Choosing N-representability conditions beyond P, Q and G: 10 electrons in 8 orbitals of the molecule O[As](O)O

The molecule AsH₃O₃ (SMILES O[As](O)O, with its heavy atoms numbered from the left). Bond lengths in Å: As–O3 1.76; O1–H5 0.96. We keep 10 electrons in 8 localized RHF/def2-SVP orbitals, and freeze the other 50. Filled in the mean field: 1 = σ(O1–H5), 2 = σ(As–O3), 3 = sp(O1), 4 = sp(As), 5 = p(O1). Empty: 6 = σ*(As–O3), 7 = p(As), 8 = σ*(O1–H5).

H = Σ h_pq E_pq + ½ Σ (pq|rs)(E_pq E_rs − δ_qr E_ps), where E_pq = a_p†a_q + b_p†b_q, and a and b annihilate up and down electrons. Our bounds are for this finite model, defined by these rounded integrals, with h_pq = h_qp, (pq|rs) = (qp|rs) = (rs|pq) and all others zero. Repulsion integrals under 12 were replaced by their mean field. All energies are in millihartree.
h11 = −4993, h22 = −3627, h33 = −4924, h44 = −3067, h55 = −4683, h66 = −2739, h77 = −2836, h88 = −3560, h12 = 3, h13 = −292, h14 = −8, h15 = 1, h16 = −107, h17 = −22, h18 = −763, h23 = −8, h24 = −133, h25 = 4, h26 = −6, h28 = −15, h34 = 19, h36 = 151, h37 = −28, h38 = −8, h45 = 19, h46 = −13, h47 = −239, h56 = −216, h57 = −241, h67 = 114, h68 = −58, h78 = −2
(11|11) = 843, (11|22) = 200, (11|33) = 586, (11|44) = 226, (11|55) = 632, (11|66) = 250, (11|77) = 286, (11|88) = 708, (22|22) = 789, (22|33) = 232, (22|44) = 305, (22|55) = 231, (22|66) = 412, (22|77) = 316, (22|88) = 189, (33|33) = 862, (33|44) = 220, (33|55) = 682, (33|66) = 254, (33|77) = 300, (33|88) = 526, (44|44) = 512, (44|55) = 241, (44|66) = 374, (44|77) = 374, (44|88) = 213, (55|55) = 730, (55|66) = 269, (55|77) = 318, (55|88) = 544, (66|66) = 379, (66|77) = 334, (66|88) = 233, (77|77) = 378, (77|88) = 262, (88|88) = 678
(13|13) = 36, (15|15) = 55, (18|18) = 176, (26|26) = 72, (35|35) = 81, (37|37) = 12, (38|38) = 37, (46|46) = 63, (47|47) = 62, (57|57) = 17, (58|58) = 24, (67|67) = 19
(11|12) = 18, (11|13) = 30, (11|16) = 39, (11|18) = 93, (11|26) = 14, (11|36) = −36, (11|37) = 23, (11|38) = 48, (11|46) = −26, (11|47) = 39, (11|56) = 39, (11|57) = 52, (11|67) = −22, (11|68) = 13, (22|18) = 25, (22|23) = −14, (22|24) = 19, (22|26) = −118, (22|28) = 15, (22|36) = 13, (22|38) = −16, (22|46) = 64, (33|13) = 36, (33|16) = 12, (33|17) = 17, (33|18) = 164, (33|36) = −64, (33|37) = 19, (33|38) = −17, (33|46) = −13, (33|47) = 37, (33|56) = 46, (33|57) = 60, (33|67) = −16, (33|78) = 23, (44|18) = 14, (44|26) = 44, (44|36) = 17, (44|37) = −18, (44|57) = −15, (55|13) = 26, (55|16) = 23, (55|18) = 159, (55|26) = 13, (55|36) = −38, (55|46) = −18, (55|47) = 43, (55|56) = 46, (55|57) = 60, (55|67) = −17, (55|68) = 13, (66|18) = 25, (66|36) = 13, (77|18) = 44, (77|26) = 23, (77|37) = −14, (88|12) = 15, (88|13) = 13, (88|16) = 29, (88|18) = 22, (88|26) = 13, (88|36) = −30, (88|37) = 15, (88|38) = 41, (88|46) = −23, (88|47) = 34, (88|56) = 32, (88|57) = 42, (88|67) = −18
(13|18) = 24, (13|37) = 12, (13|38) = 25, (15|35) = 34, (15|58) = 28, (18|36) = −16, (18|38) = −12, (18|56) = 17, (18|57) = 21, (24|46) = 19, (35|37) = 12, (35|58) = 16

How cheaply can we bound the energy E of the lowest singlet to within 0.15? The variational 2-RDM (two-electron reduced density matrix) lower bound, or bootstrap, is a semidefinite program. Its unknowns are the one- and two-body moments (expectation values), and it minimizes ⟨H⟩ under conditions that the true state meets. The moments that it finds, the minimizer, need not be those of any state. They can be taken real, and averaged over spin rotations. We start with the sum rules ⟨N⟩ = 10, ⟨E_pq N⟩ = 10⟨E_pq⟩ and ⟨S²⟩ = 0, and with ⟨O†O⟩ ≥ 0 for every O that removes two electrons (the P condition), adds two (Q) or moves one (G). At each step we try further conditions, going on to larger ones, up to a limit, if none gains much. We shortlist them by their results, and from that list keep the cheapest that meets the target, or else the cheapest that gains at least three quarters as much as the best.

For orbital 1, say, α1 = a1†a1, β1 = b1†b1, α1′ = 1 − α1, n1 = E11, m1 = 2 − n1, and z1 and d1 project on zero and double occupation. A configuration lists the number of electrons in each orbital. The upper bound comes from a trial state, here the lowest singlet eigenvector, at −25004.754. Its main configurations, with their weights rounded down, are 22222000 98.2%, 02222002 0.73%, 22202200 0.30%, 22202020 0.27%, 20222200 0.14%, 12122002 0.06%. Numbers are computed in floating point unless they are called proved. Proved bounds are rounded outwards. Unproved energies and gains can be off by 1 in their last digit, as we round them so that they add up. Working uses the printed numbers, an expectation value given without working uses the unrounded moments, and a 0 may be a small number rounded.

Step 1. P, Q and G give −25006.055, which leaves a gap of 1.301. We show a few of the moments, rounded, in units of 10⁻⁵. We mostly pick ones that differ a lot from the trial state's, or that a test below depends on.
moment | meaning | trial state | minimizer
d7 | p(As) doubly occupied | 299 | 398
m1m4 | holes in σ(O1–H5) times holes in sp(As) | 21 | 1137
m1n8 | holes in σ(O1–H5) times electrons in σ*(O1–H5) | 3239 | 3344
m4n8 | holes in sp(As) times electrons in σ*(O1–H5) | 25 | 1466
m5n8 | holes in p(O1) times electrons in σ*(O1–H5) | 163 | 351
E74² | a pair from sp(As) to p(As) | −10450 | −11078
E76m1 | an electron from σ*(As–O3) to p(As), times holes in σ(O1–H5) | 39 | −598
Against the trial state, the minimizer changes the terms of H that move no electrons by +1.92. Among the others, it saves most on moving a pair from sp(As) to p(As) (−0.39), then a pair from p(O1) to p(As) (−0.36), then a pair from p(O1) to σ*(O1–H5) (−0.32).
With K = n6 + n7 + n8 electrons excited, ⟨K(K − 1)⟩/⟨K⟩ would be 1 for double excitations alone. It is 1.01 in the trial state and 2.42 in the minimizer, whose excitations come in larger bunches.

Erdahl's T1 condition is ⟨O†O + OO†⟩ ≥ 0 for any sum O of products of three annihilators. The three-body terms cancel. T2 is like T1, but for products of a creator followed by two annihilators. The negative eigenvalues of the whole T1 matrix, over spin orbitals, add up to −4347 in those units, with most weight on products of the orbitals 117 (7%), 467 (6%), 288 (5%) and 116 (5%). Those of T2 add up to −30046, led by 8†17 (5%), 8†16 (3%), 8†18 (3%) and 1†28 (2%).

To find the numbered tests, we scan thousands of simple inequalities at the minimizer, and pick a few that it breaks, favouring short ones with a large estimated gain.

(1) X = α1′ + α3′ + β5′ − α8 takes integer values, so X(X − 1) ≥ 0.
⟨½X(X − 1)⟩ = ⟨α8 + α1′α3′ + α1′β5′ − α1′α8 + α3′β5′ − α3′α8 − β5′α8⟩ = 979 + 14 + 32 − 873 + 2 − 100 − 87 = −33, which is impossible. The trial state gives 0.7.

(2) This tests the amplitude for moving an electron from σ*(As–O3) to p(As) with the T2 operators u = b6†a1a6, v = b7†a1a7 and w = b6†a1a7, writing (u,v) for ⟨u†v + vu†⟩.
(u,u) = ⟨α1α6β6′ + α1′α6′β6⟩ = ⟨α6 − α1′α6 + α1′β6 − α6β6⟩ = 538 − 235 + 222 − 511 = 14
(v,v) = ⟨α1α7β7′ + α1′α7′β7⟩ = ⟨α7 − α1′α7 + α1′β7 − α7β7⟩ = 433 − 229 + 222 − 398 = 28
(w,w) = ⟨α1β6′α7 + α1′β6α7′⟩ = ⟨α7 + α1′β6 − α1′α7 − β6α7⟩ = 433 + 222 − 229 − 136 = 290
(u,v) = ⟨−a6†b7†b6a7⟩ = 5
(u,w) = ⟨a7†a6 − a7†a6α1′ − a7†a6β6⟩ = −26 − (−148) − (−20) = 142
(v,w) = ⟨b7†b6α1′ − b7†b6α7⟩ = −150 − (−20) = −130
For O = 2u − 2v − w, (O,O) = 4(14) + 4(28) + 290 − 8(5) − 4(142) + 4(−130) = −670, which is impossible. The trial state gives 650.

(3) X = m1 + m3 + m5 − n8, or 6 less the electrons in σ(O1–H5), sp(O1), p(O1) and σ*(O1–H5), takes integer values, so X² ≥ X.
⟨X⟩ = ⟨m1 + m3 + m5 − n8⟩ = 1754 + 234 + 274 − 1959 = 303
⟨X²⟩ = ⟨m1 + m3 + m5 + n8 + 2 z1 + 2 z3 + 2 z5 + 2 d8 + 2 m1m3 + 2 m1m5 − 2 m1n8 + 2 m3m5 − 2 m3n8 − 2 m5n8⟩ = 1754 + 234 + 274 + 1959 + 2(751) + 2(68) + 2(95) + 2(907) + 2(128) + 2(139) − 2(3344) + 2(8) − 2(397) − 2(351) = 229
⟨½X(X − 1)⟩ = ½(229) − ½(303) = −37, which is impossible. The trial state gives 19.9. Mixing in 37/56.9 ≈ 65% of the trial state would repair it, so alone it can close at most that much of the gap.

T2′ extends T2 by letting each of its two squares add its own single annihilators, on any of the same orbitals, to O. Braces limit O to some orbitals. Three sets in braces give the orbitals for each of O's three factors. Doublet or quartet limits O to that spin. We can ask that a few orbitals have a positive reduced density matrix, with only the electron numbers and spins that the other orbitals can complete. Its higher moments are new unknowns, shared with any other condition on those orbitals.
A condition's cost is its number of Lagrange multipliers: one for an equation or inequality, and r(r + 1)/2 for each spin block with r rows, which makes 6304 for P, Q and G. Its least eigenvalue is that of its matrix at the current minimizer, in the moments' units, with a row for each distinct product of operators. Its gain is the rise in the bound when we add it and solve again. A density matrix has a row for each allowed state. Higher moments are chosen to make the least eigenvalue as large as possible, even where kept conditions share them.
To search for good orbitals for a type of condition, we estimate the gains of many choices, solve with up to three of the most promising, and list the best. Other candidates may just take the orbitals of a numbered test. In all we solve with 11 conditions, and list 8.
condition | cost | least eigenvalue | gain
(3) alone | 1 | – | 0.031
T2 on {6,7}†{1}{6,7} | 46 | −89 | 0.015
doublet T1 on {4}{2,3,5,6,7}{2,3,5,6,7} | 325 | −132 | 0.145
T2′ on {6,7}†{1,3}{6,7} | 336 | −104 | 0.019
T2 on {2,4,7} | 423 | −72 | 0.034
T1 on {2,4,5,6,7} | 875 | −125 | 0.166
density matrix of {1,3,5,8} | 902 | −1.1 | 0.206
density matrix of {3,4,6,7} | 902 | −3.1 | 0.323
We keep the density matrix of {3,4,6,7}, and the gap falls to 0.978.

Step 2.
moment | meaning | trial state | minimizer
z5 | p(O1) empty | 32 | 86
m1m4 | holes in σ(O1–H5) times holes in sp(As) | 21 | 1153
m2n7 | holes in σ(As–O3) times electrons in p(As) | 11 | 252
m4n8 | holes in sp(As) times electrons in σ*(O1–H5) | 25 | 1354
E85² | a pair from p(O1) to σ*(O1–H5) | −2617 | −3917
⟨K(K − 1)⟩/⟨K⟩ is 2.21, against 1.01 in the trial state.

The negative eigenvalues of T1 add up to −2935, led by 117 (12%), 288 (9%), 567 (8%) and 116 (7%). Those of T2 add up to −23480, led by 8†17 (7%), 8†16 (4%), 8†18 (3%) and 1†28 (3%).

(4) This tests the amplitude for moving an electron from σ*(As–O3) to p(As) with the T2 operators u = b5†a5a7 and v = b5†a5a6.
(u,u) = ⟨α5β5′α7 + α5′β5α7′⟩ = ⟨α5′ − α5′β5′ − α5′α7 + β5′α7⟩ = 121 − 86 − 112 + 81 = 4
(v,v) = ⟨α5β5′α6 + α5′β5α6′⟩ = ⟨α5′ − α5′β5′ − α5′α6 + β5′α6⟩ = 121 − 86 − 77 + 71 = 29
(u,v) = ⟨−a7†a6α5′ + a7†a6β5′⟩ = −18 + (−11) = −29
For O = 2u + v, (O,O) = 4(4) + 29 + 4(−29) = −71, which is impossible. The trial state gives 12.8.

(5) X = α6 + α7 − α2′ − α4′ takes integer values, so X(X − 1) ≥ 0.
⟨½X(X − 1)⟩ = ⟨α2′ + α4′ + α2′α4′ − α2′α6 − α2′α7 − α4′α6 − α4′α7 + α6α7⟩ = 178 + 626 + 2 − 175 − 64 − 332 − 309 + 50 = −24, which is impossible. The trial state gives 0.7.

We solve with 14 conditions, and list 9.
condition | cost | least eigenvalue | gain
(5) alone | 1 | – | 0.080
T2 on {5}†{5}{6,7} | 13 | −15 | 0.018
(4) for every choice of orbitals | 336 | – | 0.017
T2 on {2,4,7} | 423 | −22 | 0.033
doublet T1 on {1,5}{6,8}{1,2,3,5,8} | 465 | −33 | 0.037
T1 on {1,3,5,7,8} | 875 | −79 | 0.126
density matrix of {2,4,6,7} | 902 | −1.7 | 0.235
density matrix of {1,3,5,8} | 902 | −0.90 | 0.168
T2′ on {1,6,7,8}†{1,8}{1,6,7} | 1588 | −299 | 0.075
We keep the density matrix of {2,4,6,7}, and the gap falls to 0.743.

Step 3. The unit is now 10⁻⁴.
moment | meaning | trial state | minimizer
m4m5 | holes in sp(As) times holes in p(O1) | 0 | 29
m4n8 | holes in sp(As) times electrons in σ*(O1–H5) | 2 | 122
m5n7 | holes in p(O1) times electrons in p(As) | 13 | 31
n6n8 | electrons in σ*(As–O3) times electrons in σ*(O1–H5) | 8 | 106
E85² | a pair from p(O1) to σ*(O1–H5) | −262 | −376
⟨K(K − 1)⟩/⟨K⟩ is 2.02, against 1.01 in the trial state.

The negative eigenvalues of T1 add up to −236, led by 567 (12%), 117 (11%), 288 (11%) and 116 (7%). Those of T2 add up to −1758, led by 8†17 (7%), 1†28 (5%), 8†16 (5%) and 8†18 (4%).

(6) X = α6 + α7 − α5′ takes integer values, so X(X − 1) ≥ 0.
⟨½X(X − 1)⟩ = ⟨α5′ − α5′α6 − α5′α7 + α6α7⟩ = 10 − 5 − 9 + 0 = −4, which is impossible. The trial state gives 1.8.

(7) This tests the amplitude for moving a pair from sp(As) to p(As) with the T2 operators u = b4†a5a7 and v = b7†a4a5.
(u,u) = ⟨β4′α5α7 + β4α5′α7′⟩ = ⟨α5′ − β4′α5′ + β4′α7 − α5′α7⟩ = 10 − 7 + 30 − 9 = 24
(v,v) = ⟨α4α5β7′ + α4′α5′β7⟩ = ⟨1 − α4′ − α5′ − β7 + α4′α5′ + α4′β7 + α5′β7⟩ = 10000 − 63 − 10 − 38 + 7 + 30 + 6 = 9932
(u,v) = ⟨a7†b7†b4a4⟩ = −539
For O = 18u + v, (O,O) = 324(24) + 9932 + 36(−539) = −1696, which is impossible. The trial state gives 1292.

We solve with 23 conditions, and list 12. From a long list like this one we also drop some at random, but never the best of all.
condition | cost | least eigenvalue | gain
(7) with any coefficients | 3 | −5.1 | 0.031
(6) for every choice of orbitals | 56 | – | 0.055
density matrix of {4,5,7} | 105 | −0.38 | 0.037
T2 on {4,5,7} | 423 | −5.2 | 0.034
density matrix of {4,5,6,7} | 902 | −0.20 | 0.140
density matrix of {1,3,5,8} | 902 | −0.04 | 0.067
doublet T1 on {4,6,7}{1,5,6,8}{4,6,7,8} | 1176 | −4.5 | 0.076
quartet T2 on {3,4,5,6}†{1,5,6,7,8}{3,5,6,7,8} | 1830 | −7.0 | 0.156
T2 on {4,5,6,7} | 2380 | −7.4 | 0.095
T1 on {1,4,5,6,7,8} | 2695 | −21 | 0.137
T1 on {1,2,3,5,6,7,8} | 6958 | −24 | 0.247
quartet T2 on {3,5,6,7,8}†{1,3,6,7,8}{2,3,4,5,6,7,8} | 7875 | −11 | 0.306
We keep T1 on {1,2,3,5,6,7,8}, and the gap falls to 0.496.

Step 4.
moment | meaning | trial state | minimizer
m1m4 | holes in σ(O1–H5) times holes in sp(As) | 2 | 61
m4n8 | holes in sp(As) times electrons in σ*(O1–H5) | 2 | 79
n7n8 | electrons in p(As) times electrons in σ*(O1–H5) | 7 | 65
E74² | a pair from sp(As) to p(As) | −1045 | −1077
E85² | a pair from p(O1) to σ*(O1–H5) | −262 | −325
Against the trial state, the minimizer changes the terms of H that move no electrons by +0.98. Among the others, it saves most on moving a pair from sp(As) to p(As) (−0.20), then a pair from p(O1) to σ*(O1–H5) (−0.15), then a pair from sp(O1) to σ*(O1–H5) (−0.11).
⟨K(K − 1)⟩/⟨K⟩ is 1.63, against 1.01 in the trial state.

The negative eigenvalues of T1 add up to −54, led by 467 (17%), 567 (10%), 577 (7%) and 288 (5%). Those of T2 add up to −614, led by 8†18 (5%), 1†18 (4%), 4†57 (3%) and 8†88 (3%).

We solve with 6 conditions, and list 4.
condition | cost | least eigenvalue | gain
density matrix of {1,6,7,8} | 902 | −0.42 | 0.060
T1 on {2,3,4,5,6,7,8} | 6958 | −3.0 | 0.036
quartet T2 on {3,5,6,7,8}†{1,3,6,7,8}{2,3,4,5,6,7,8} | 7875 | −3.7 | 0.138
T2 on {1,3,6,7,8} | 9150 | −14 | 0.082
We keep quartet T2 on {3,5,6,7,8}†{1,3,6,7,8}{2,3,4,5,6,7,8}, and the gap falls to 0.358.

Step 5.
moment | meaning | trial state | minimizer
m1m4 | holes in σ(O1–H5) times holes in sp(As) | 2 | 60
m4n8 | holes in sp(As) times electrons in σ*(O1–H5) | 2 | 77
n7n8 | electrons in p(As) times electrons in σ*(O1–H5) | 7 | 74
E74² | a pair from sp(As) to p(As) | −1045 | −1069
E81² | a pair from σ(O1–H5) to σ*(O1–H5) | −1713 | −1720
⟨K(K − 1)⟩/⟨K⟩ is 1.61, against 1.01 in the trial state.

The negative eigenvalues of T1 add up to −30, led by 467 (27%), 567 (13%), 577 (10%) and 477 (6%). Those of T2 add up to −368, led by 8†18 (8%), 1†18 (5%), 8†17 (4%) and 8†88 (4%).

We solve with 12 conditions, and list 10.
condition | cost | least eigenvalue | gain
density matrix of {4,5,6,7} | 902 | −0.07 | 0.041
doublet T1 on {4,7,8}{6,7,8}{1,2,3,4,5,6,8} | 2926 | −1.4 | 0.008
T1 on {1,3,4,5,6,7,8} | 6958 | −2.3 | 0.040
T2 on {1,3,6,7,8} | 9150 | −14 | 0.025
T2′ on {1,3,4,5,7,8}†{4,7}{1,3,4,5,7,8} | 10263 | −5.8 | 0.024
T2′ on {2,4,5,6,7} | 10455 | −5.0 | 0.030
doublet T1 | 14196 | −2.8 | 0.073
all of T1 | 15792 | −2.8 | 0.079
T2′ on {2,3,4,5,6,7}†{4,6,7,8}{1,5,6,7,8} | 24073 | −7.2 | 0.052
T2′ on {1,4,5,6,7,8}†{1,3,5,6,7,8}{1,4,5,6,7,8} | 51957 | −19 | 0.166
We keep T2′ on {1,4,5,6,7,8}†{1,3,5,6,7,8}{1,4,5,6,7,8}, and the gap falls to 0.192.

Step 6. The unit is now 10⁻⁵.
moment | meaning | trial state | minimizer
m4n8 | holes in sp(As) times electrons in σ*(O1–H5) | 25 | 123
n6n8 | electrons in σ*(As–O3) times electrons in σ*(O1–H5) | 84 | 174
n7n8 | electrons in p(As) times electrons in σ*(O1–H5) | 70 | 157
E74² | a pair from sp(As) to p(As) | −10450 | −10571
E81E75 | electrons from σ(O1–H5) to σ*(O1–H5) and from p(O1) to p(As) | −4617 | −4716

The negative eigenvalues of T1 add up to −99, led by 467 (32%), 577 (11%), 466 (7%) and 477 (7%). Those of T2 add up to −665, led by 4†27 (4%), 4†44 (3%), 3†26 (3%) and 2†47 (2%).

We solve with 4 conditions, and list 3.
condition | cost | least eigenvalue | gain
density matrix of {2,3,4,6} | 902 | −0.15 | 0.025
all of T1 | 15792 | −12 | 0.041
T2′ on {1,3,4,5,6,7,8}†{1,3,5,6,7}{1,3,4,5,6,7,8} | 64155 | −8.8 | 0.087
We keep T2′ on {1,3,4,5,6,7,8}†{1,3,5,6,7}{1,3,4,5,6,7,8}, and the gap falls to 0.105.

These six additions cost 132749, and meet the target. Leaving out each addition in turn would lose 0.009, 0.043, 0.006, 0.000, 0.005 and 0.087. So T2′ on {1,4,5,6,7,8}†{1,3,5,6,7,8}{1,4,5,6,7,8}, the costliest that the target can spare, could now be dropped, which would save 51957 and leave a gap of 0.110. For comparison, P, Q and G would leave 0.689 with all of T1 at a cost of 15792, or 0.026 with all of T2′ at a cost of 164856.

For the conditions that we kept, the Lagrange multipliers write H as a constant plus terms with nonnegative expectation values (a sum-of-squares certificate, too long to print). Rounding them and the trial state, checking in exact arithmetic and rounding the result outwards proves −25004.860 ≤ E ≤ −25004.754.
Evaluating the certificate in the trial state shows where the remaining gap is, rounded so as to add up: 0.004 in P, 0.007 in Q, 0.020 in G, 0.009 in the density matrix of {3,4,6,7}, 0.006 in the density matrix of {2,4,6,7}, 0.003 in T1 on {1,2,3,5,6,7,8}, 0.010 in T2′ on {1,4,5,6,7,8}†{1,3,5,6,7,8}{1,4,5,6,7,8} and 0.046 in T2′ on {1,3,4,5,6,7,8}†{1,3,5,6,7}{1,3,4,5,6,7,8}. The other condition has under 0.001.